Temple's bound for Li₂H₄⁹⁺ as a piece of the body-centred cubic lattice

Nuclei 1–6, of charges 1, 1, 3, 1, 1, 3, are fixed at (0,2,1), (1,1,0), (1,3,0), (2,0,1), (2,2,1) and (3,3,2), in units of 1/√3. An electron in ℝ³, at distances r₁, …, r₆ from them, has H = −½Δ − 1/r₁ − 1/r₂ − 3/r₃ − 1/r₄ − 1/r₅ − 3/r₆ in atomic units. We enclose its ground energy E from a trial function's mean ⟨H⟩ and variance σ².

Bounds are rounded outwards (lower ones down, upper ones up), and gaps come from the printed numbers. Each basis's ⟨H⟩ and Eckart's numerator are rounded up, and ρ and Eckart's denominator down.

The point group is C₁, and no two sites are equivalent. The distances, which the sums use unrounded, are
site | to 1 | to 2 | to 3 | to 4 | to 5 | to 6 | others' charge/distance, summed | ⟨H⟩ in its 1s orbital
1 | 0 | 1 | 1 | 1.63 | 1.15 | 1.91 | 7.05 | −6.12
2 | 1 | 0 | 1.15 | 1 | 1 | 2 | 7.10 | −6.15
3 | 1 | 1.15 | 0 | 1.91 | 1 | 1.63 | 5.23 | −9.70
4 | 1.63 | 1 | 1.91 | 0 | 1.15 | 1.91 | 5.61 | −5.40
5 | 1.15 | 1 | 1 | 1.15 | 0 | 1 | 8.73 | −6.97
6 | 1.91 | 2 | 1.63 | 1.91 | 1 | 0 | 4.38 | −8.87

If ρ is at most the next level, then ⟨(H−E)(H−ρ)⟩ ≥ 0, so E ≥ ⟨H⟩ − σ²/(ρ − ⟨H⟩) once ⟨H⟩ < ρ. Birman–Schwinger with N Sturmian shells on each of the 6 sites and a bounded tail certifies these floors under the first three levels:
N | lowest | second | third | time
2 | −14.3 | −14.3 | −9.30 | 40 ms
4 | −10.8 | −10.2 | −7.58 | 80 ms
6 | −10.3 | −9.30 | −7.25 | 0.4 s
8 | −10.13 | −9.094 | −7.163 | 2.8 s
So take ρ = −9.1.

As a first trial function u, add up
e^(−6r₁²);
e^(−6r₂²);
2e^(−0.8r₃²) + 10e^(−6r₃²);
2e^(−0.8r₅²) + 2e^(−6r₅²);
3e^(−6r₆²).
With T = −½Δ and V = T − H, normalized u has ⟨T⟩ = 2.710, ⟨V⟩ = 12.280, ‖Tu‖² = 28.0, 2⟨Tu,Vu⟩ = 108.5 and ⟨V²⟩ = 190.4. So ⟨H⟩ is in [−9.571, −9.570] and σ² = ‖Hu‖² − ⟨H⟩² ≈ 28.0 − 108.5 + 190.4 − 91.6, from unrounded integrals, is at most 18.3, which gives E ≥ −9.571 − 18.3/0.47 ≥ −48.6.

Now give each site Gaussians with exponents 0.15×2.5ʲ, j = 0–31 for s, 1–10 for p, 1–6 for d and 2–4 for f; the interval integrals take 30 s. Temple uses the Ritz vector, and Lehmann's bound is Temple's maximized over the basis, which grows in j or in angular momentum, whichever gives the smaller σ². The split is the percentage of σ² within 0.05 of a site, from 0.05 to 0.5, and beyond 0.5 (uncertified).
basis | size | ⟨H⟩ | σ² ≤ | split | Temple | Lehmann | its gap/(−E)
s, j≤3 | 24 | −9.508 | 15.2 | 39/52/9 | −46.77 | −42.26 | 326%
s, j≤6 | 42 | −9.940 | 14.7 | 84/14/2 | −27.44 | −22.78 | 128%
s, j≤10 | 66 | −9.957 | 3.66 | 81/10/9 | −14.23 | −13.63 | 37%
s, j≤15 | 96 | −9.957 | 1.03 | 32/35/33 | −11.16 | −11.02 | 11%
sp, j≤15 | 276 | −10.032 | 0.332 | 91/4/5 | −10.39 | −10.37 | 3.4%
sp, j≤20 | 306 | −10.0325 | 0.0627 | 50/23/27 | −10.100 | −10.096 | 0.63%
spd, j≤20 | 486 | −10.0341 | 0.0326 | 94/3/3 | −10.069 | −10.068 | 0.34%
spd, j≤25 | 516 | −10.03414 | 0.00533 | 60/20/20 | −10.0399 | −10.0392 | 0.050%
spd, j≤31 | 552 | −10.03414 | 0.00244 | 12/45/43 | −10.0368 | −10.0362 | 0.021%
spdf, j≤31 | 678 | −10.034199 | 0.000497 | 46/25/29 | −10.03474 | −10.03466 | 0.0046%
In the last row Temple's bound is 0.000497/0.934 ≈ 0.00053 under ⟨H⟩, and beats the Sturmian floor −10.13.

Raising the top exponent from 1.4×10⁷ to 1.3×10⁹ divides σ² by 6.1 and lifts Temple's bound by 0.029, while the unrounded ⟨H⟩ moves by less than 10⁻⁹. A missing cusp costs variance in proportion to (charge × ψ)² at the site. The best ψ has |ψ| = 0.28 at {1}, |ψ| = 0.23 at {2}, |ψ| = 2.5 at {3}, |ψ| = 0.045 at {4}, |ψ| = 0.52 at {5} and |ψ| = 0.72 at {6}, which, counting every site, predicts shares of <1%, <1%, 92%, <1%, <1% and 8%; within 0.05 of the sites, the row spd, j≤20 has <1%, <1%, 92%, <1%, <1% and 7%.

Leaving out some of the 678 functions moves the two unrounded bounds as follows:
left out | ⟨H⟩ rises by | Lehmann falls by
j>10 | 7.5×10⁻⁵ | 2.5
exponents up to 0.375 | 2.6×10⁻⁶ | 3.7×10⁻⁵
p | 0.0027 | 0.088
d | 0.00068 | 0.016
f | 5.0×10⁻⁵ | 0.0015
those on {1} | 0.0011 | 0.060
those on {2} | 0.00064 | 0.038
those on {3} | 0.34 | 1.8
those on {4} | 4.1×10⁻⁵ | 0.0019
those on {5} | 0.0041 | 0.15
those on {6} | 0.025 | 0.020

The second level's floor from N = 4, −10.2, is under E itself and can't serve as ρ. With ρ = −9.3 from N = 6, Temple's last gap would be 0.00068 in place of 0.00053. Lehmann's method with two levels under ρ = −7.17 gives E ≥ −10.03435. Its floor for the second level, with the second Ritz value, puts that level in [−8.93072, −8.93045], which is [1.10347, 1.10390] above E. By Eckart's inequality, at most (⟨H⟩ − E)/(ρ − E) ≤ 0.00016/0.934 ≤ 0.00018 of the last Ritz vector's squared norm lies outside the true state. Altogether −10.03435 ≤ E ≤ −10.034199.